Be³⁺ in a trap and in an electric field of 15, m = 1: a lower bound from the local energy, built term by term

An electron moves at distance r from a nucleus of charge 4 fixed at the origin. A harmonic trap of frequency 6 is centred on the origin. An electric field of 15 is parallel to z. E is the lowest level with angular momentum 1 about the z axis. In atomic units
  H = −∇²/2 + V, with V = −4/r + 15z + 18r².
A large variational calculation gives E ≈ 5.05795 (computed). The task is to prove a lower bound without a basis set.

The configurations are |z| ≤ r. The lowest state is unique and has no nodes beyond those that its symmetry forces, so it is χ times a function of r and z, where χ = x + iy. As ∇²χ = 0, ∇²(χf) = χΔf, where Δf = ∇²f + 2∇χ·∇f/χ. Then
  |∇r|² = 1, |∇z|² = 1, ∇r·∇z = z/r, Δr = 4/r, Δz = 0.

The local energy of φ = χ exp(−S) is
  W = Hφ/φ = V + ΔS/2 − |∇S|²/2.
For any state ψ of this form, integration by parts gives ⟨ψ|H − W|ψ⟩ = ∫|∇ψ − ψ∇φ/φ|²/2 ≥ 0, so E ≥ inf W (Barta's inequality). Here S must be finite inside the region. It may have cusps, but no kink across a surface, which would add a delta function to W. W is concave in the coefficients of S, so optimizing them is a convex problem with one constraint for each configuration, and only a few constraints are active. Adding a multiple of f to S changes W at the rate Δf/2 − ∇S·∇f. It can raise the best bound by at most its coefficient times the sum of these rates, weighted by the active constraints' Lagrange multipliers. Limits are for ε → 0⁺. Where W diverges, the constraint is that its leading coefficient is not negative, and the rates are those of that coefficient. The rates use the printed coefficients. Multipliers and optimized values are only computed. The multipliers add up to 1, apart from those where W diverges, and negligible ones are left out. “Proved” means that W ≥ the bound, with its denominators cleared, was verified rigorously for all configurations by Bernstein subdivision. Proved bounds are rounded down, and the gaps and their percentages come from the bounds and E as printed.

Start with S = αr + βz, for which
  W = 2(α − 2)/r − α²/2 − β²/2 − αβz/r + 15z + 18r².
With β = 1.8 and α = 4.3, E ≥ 1.7 is proved, which leaves a gap of 3.4 to the computed E.
At the optimum, the active constraints are:
  (1) r = 0.69, z = −0.69 (along −z): multiplier 0.71
  (2) r = 0.4, z = 0.4 (along +z): W = −α²/2 − αβ − β²/2 + 5α − 28/25, multiplier 0.29
Constraint (1) lies on r = ℓ, z = −ℓ for some ℓ, where
  W = 2(α − 2)/ℓ − (α − β)²/2 − 15ℓ + 18ℓ².

Each new term comes from a scan of simple ones, with constants sized from the variational wave function. Every candidate in turn is added, with all the coefficients roughly optimized, and one is picked by how much of the gap it closes, with a penalty for a long Δf. The other candidates shown are sampled afterwards, favouring those that gain, but leaving out any that beat it or nearly tie. Pairs of the candidates shown are tried too, though some may be skipped. A pair is kept only if it looks clearly better than those tried that include the term picked and have no tiny coefficient. The search also tries dropping a term that it added earlier, or changing any constant in it. These tries are reported only when they are adopted.

Round 1. About 45 candidates are tried for a term γf, including these:
  f = z³/(0.5 + r)², Δf = 6z/(0.5 + r)² − 20z³/(r(0.5 + r)³) + 6z³/(0.5 + r)⁴.
  f = 1/(1 + r + z), Δf = −4/(r(1 + r + z)³).
  f = r², Δf = 10.
  f = rz, Δf = 6z/r.
  f = z/(0.2 + r)², Δf = 6z/(0.2 + r)⁴ − 12z/(r(0.2 + r)³).
With all the coefficients optimized again:
  f | rates at (1), (2) | weighted sum | best γ | bound
  z³/(0.5 + r)² | 2.4, −3.0 | 0.83 | 0.37 | 2.0
  1/(1 + r + z) | −2.9, 2.9 | −1.2 | −0.64 | 2.3
  r² | 1.6, 0.12 | 1.2 | 2.0 | 3.7
  rz | 0.45, −1.9 | −0.23 | no gain (meaning under about 1% of what is left to gain)
  z/(0.2 + r)² | 3.5, −13 | −1.3 | −0.059 | 1.8
Keep r², so that S = αr + βz + γr².
With γ = 2, β = 1.84 and α = 2.2, E ≥ 3.65 is proved, which leaves a gap of 1.4.
At the optimum, the active constraints are:
  (1) r = 0.86, z = −0.86 (along −z): multiplier 0.57
  (2) r = 0.28, z = 0.28 (along +z): multiplier 0.43
Constraint (2) lies on r = ℓ, z = ℓ for some ℓ, where
  W = 2(α − 2)/ℓ + 5γ + 15ℓ + 18ℓ² − (α + β + 2γℓ)²/2.

Round 2. About 40 candidates are tried for a term δf, including these:
  f = ln(0.1 + r² − z²), Δf = 8/(0.1 + r² − z²) − 4r²/(0.1 + r² − z²)² + 4z²/(0.1 + r² − z²)².
  f = z²/(0.5 + r)², Δf = 2/(0.5 + r)² − 16z²/(r(0.5 + r)³) + 6z²/(0.5 + r)⁴.
  f = z²/r, Δf = 2/r − 6z²/r³.
  f = 1/(0.3 + r + z), Δf = −1200/(r(3 + 10r + 10z)³).
  f = 1/(1 + r − z), Δf = −4/(r(1 + r − z)³).
  f = z/(2 + r)², Δf = 6z/(2 + r)⁴ − 12z/(r(2 + r)³).
One more from the sample is left out, because its weighted sum of rates is unreliable.
With all the coefficients optimized again:
  f | rates at (1), (2) | weighted sum | best δ | bound
  ln(0.1 + r² − z²) | 40, 40 | 40 | 0.049 | 4.38
  z²/(0.5 + r)² | −2.8, −5.5 | −4.0 | −0.26 | 4.57
  z²/r | −6.1, −12 | −8.6 | −0.12 | 4.56
  1/(0.3 + r + z) | −26, 11 | −10 | −0.031 | 3.86
  1/(1 + r − z) | 0.91, −7.1 | −2.5 | −0.96 | 4.88
  z/(2 + r)² | 0.40, −1.2 | −0.29 | −3.3 | 4.29
Keep 1/(1 + r − z), so that S = αr + βz + γr² + δ/(1 + r − z).
With δ = −0.9, γ = 2.64, β = 2.23 and α = 1.143, E ≥ 4.877 is proved, which leaves a gap of 0.18.
At the optimum, the active constraints are:
  (1) r = 0.58, z = −0.14 (at 104° to +z): multiplier 0.8
  (2) r = 0.92, z = −0.92 (along −z): multiplier 0.16
  (3) r = 0.09, z = −0.09 (along −z): multiplier 0.04

Round 3. About 35 candidates are tried for a term ηf, including these:
  f = ln(0.2 + z²), Δf = 2/(0.2 + z²) − 4z²/(0.2 + z²)².
  f = ln(0.1 + r² − z²).
  f = 1/(0.1 + r + z), Δf = −400/(r(1 + 10r + 10z)³).
  f = z²/(0.1 + r²), Δf = 2/(0.1 + r²) − 18z²/(0.1 + r²)² + 8r²z²/(0.1 + r²)³.
  f = r² − z², Δf = 8.
  f = z³/(2 + r)³, Δf = 6z/(2 + r)³ − 30z³/(r(2 + r)⁴) + 12z³/(2 + r)⁵.
  f = z²/(0.5 + r)².
With all the coefficients optimized again:
  f | rates at (1), (2), (3) | weighted sum | best η | bound
  ln(0.2 + z²) | 4.8, −7.6, 3.8 | 2.8 | 0.021 | 4.928
  ln(0.1 + r² − z²) | −5.9, 40, 40 | 3.3 | no gain
  1/(0.1 + r + z) | 15, −220, −2200 | −110 | −0.00094 | 4.910
  z²/(0.1 + r²) | 2.7, −4.9, 2.2 | 1.5 | 0.022 | 4.904
  r² − z² | −0.93, 4, 4 | 0.056 | no gain
  z³/(2 + r)³ | −0.027, 0.32, −0.022 | 0.029 | 0.30 | 4.889
  z²/(0.5 + r)² | 1.0, −2.7, −0.73 | 0.34 | 0.046 | 4.892
Some of their pairs, including the one that looked best, as ηf + ζg:
  f | g | best η, ζ | bound
  ln(0.1 + r² − z²) | z³/(2 + r)³ | −0.0023, 0.57 | 4.889
  1/(0.1 + r + z) | z²/(0.1 + r²) | −0.0027, 0.046 | 4.967
  ln(0.2 + z²) | 1/(0.1 + r + z) | 0.022, −0.00082 | 4.948
  ln(0.1 + r² − z²) | 1/(0.1 + r + z) | −0.0095, −0.0021 | 4.918
Keep 1/(0.1 + r + z) and z²/(0.1 + r²), so that S = αr + βz + γr² + δ/(1 + r − z) + η/(0.1 + r + z) + ζz²/(0.1 + r²).
With ζ = 0.05, η = −0.003, δ = −0.9, γ = 2.71, β = 2.286 and α = 1.044, E ≥ 4.964 is proved, which leaves a gap of 0.094.
At the optimum, the active constraints are:
  (1) r = 0.59, z = 0.05 (at 85° to +z): multiplier 0.42
  (2) r = 0.815, z = −0.683 (at 147° to +z): multiplier 0.39
  (3) r = 0.25, z = −0.136 (at 123° to +z): multiplier 0.19

Round 4. Try other constants in the term 1/(0.1 + r + z), written as 1/(k + r + z):
  k = 0.02: 4.936
  k = 0.05: 4.951
  k = 0.3: 4.996
  k = 0.5: 5.000
Keep k = 0.5, so that S = αr + βz + γr² + δ/(1 + r − z) + η/(0.5 + r + z) + ζz²/(0.1 + r²).
With ζ = 0.07, η = −0.055, δ = −1, γ = 2.79, β = 2.273 and α = 0.872, E ≥ 4.998 is proved, which leaves a gap of 0.060.
At the optimum, the active constraints are:
  (1) r = 0.485, z = 0.041 (at 85° to +z): multiplier 0.45
  (2) r = 0.915, z = −0.699 (at 140° to +z): multiplier 0.35
  (3) r = 0.321, z = −0.227 (at 135° to +z): multiplier 0.2

Round 5. About 35 candidates are tried for a term κf, including these:
  f = z³/(0.5 + r)³, Δf = 6z/(0.5 + r)³ − 30z³/(r(0.5 + r)⁴) + 12z³/(0.5 + r)⁵.
  f = z³/(0.2 + r)², Δf = 6z/(0.2 + r)² − 20z³/(r(0.2 + r)³) + 6z³/(0.2 + r)⁴.
  f = rz.
  f = z³/(0.2 + r), Δf = 6z/(0.2 + r) − 10z³/(r(0.2 + r)²) + 2z³/(0.2 + r)³.
  f = ln(0.1 + r² − z²).
With all the coefficients optimized again:
  f | rates at (1), (2), (3) | weighted sum | best κ | bound
  z³/(0.5 + r)³ | 0.12, 0.47, −0.25 | 0.17 | 0.047 | 5.004
  z³/(0.2 + r)² | 0.24, 1.1, −0.49 | 0.40 | 0.022 | 5.004
  rz | −0.99, 3.2, −1.6 | 0.35 | 0.060 | 5.014
  z³/(0.2 + r) | 0.16, 1.5, −0.68 | 0.46 | 0.018 | 5.004
  ln(0.1 + r² − z²) | −4.1, −5.0, 15 | −0.60 | −0.0057 | 5.002
Keep rz, so that S = αr + βz + γr² + δ/(1 + r − z) + η/(0.5 + r + z) + ζz²/(0.1 + r²) + κrz.
With κ = 0.06, ζ = 0.074, η = −0.065, δ = −0.92, γ = 2.81, β = 2.215 and α = 0.8772, E ≥ 5.012 is proved, which leaves a gap of 0.046.

In all, S = 0.8772r + 2.215z + 2.81r² − 0.92/(1 + r − z) − 0.065/(0.5 + r + z) + 0.074z²/(0.1 + r²) + 0.06rz
gives E ≥ 5.012. The gap is 1.4% of the first one. Optimized, all the terms give 5.014, and leaving out one that was added earlier would give:
  without r²: 3.0
  without 1/(1 + r − z): 4.64
  without 1/(0.5 + r + z): 4.904
  without z²/(0.1 + r²): 4.906